Pairing the squares of a quadratic Hamiltonian

A particle in the plane has coordinates x, y and momenta p, q, with [x, p] = [y, q] = i. Find the lowest energy E₀ of H = (−4y + p + q)² + (y + q)² + (3x − 2y)² + (x + 3y)².

E₀ is rounded down, and the product state's energy is rounded up. Percentages come from the rounded numbers as printed.

Number the squared operators in order, with [Lⱼ, Lₖ] = icⱼₖ. Then Lⱼ² + Lₖ² ≥ |cⱼₖ|, the difference being (Lⱼ ± iLₖ)†(Lⱼ ± iLₖ). The pairings give
  c₁₂ = −4 − 1 = −5 and c₃₄ = 0: H ≥ 5
  c₁₃ = −3 + 2 = −1 and c₄₂ = 3: H ≥ 4
  c₁₄ = −1 − 3 = −4 and c₂₃ = 2: H ≥ 6

Rotating L₂, L₃ and L₄ keeps H, and turns the first pairing's bound into n·(e ± b) for any unit vector n, where e and b are the two columns above. A rotation of all four makes two pairs that commute with each other, so the best n is sharp. Here e + b = (−5, 2, −2) and e − b = (−5, −4, −6), with squared lengths 33 and 77. So E₀ = √77 > 8.774.

With symmetrized products, H = 10x² − 6xy + 30y² − 8yp − 6yq + p² + 2pq + 2q². The best centred product state has √(10·1) + √(30·2 − 3²) = √10 + √51 < 10.304, which is 17% too high, while the best plain pairing, 6, is 32% too low.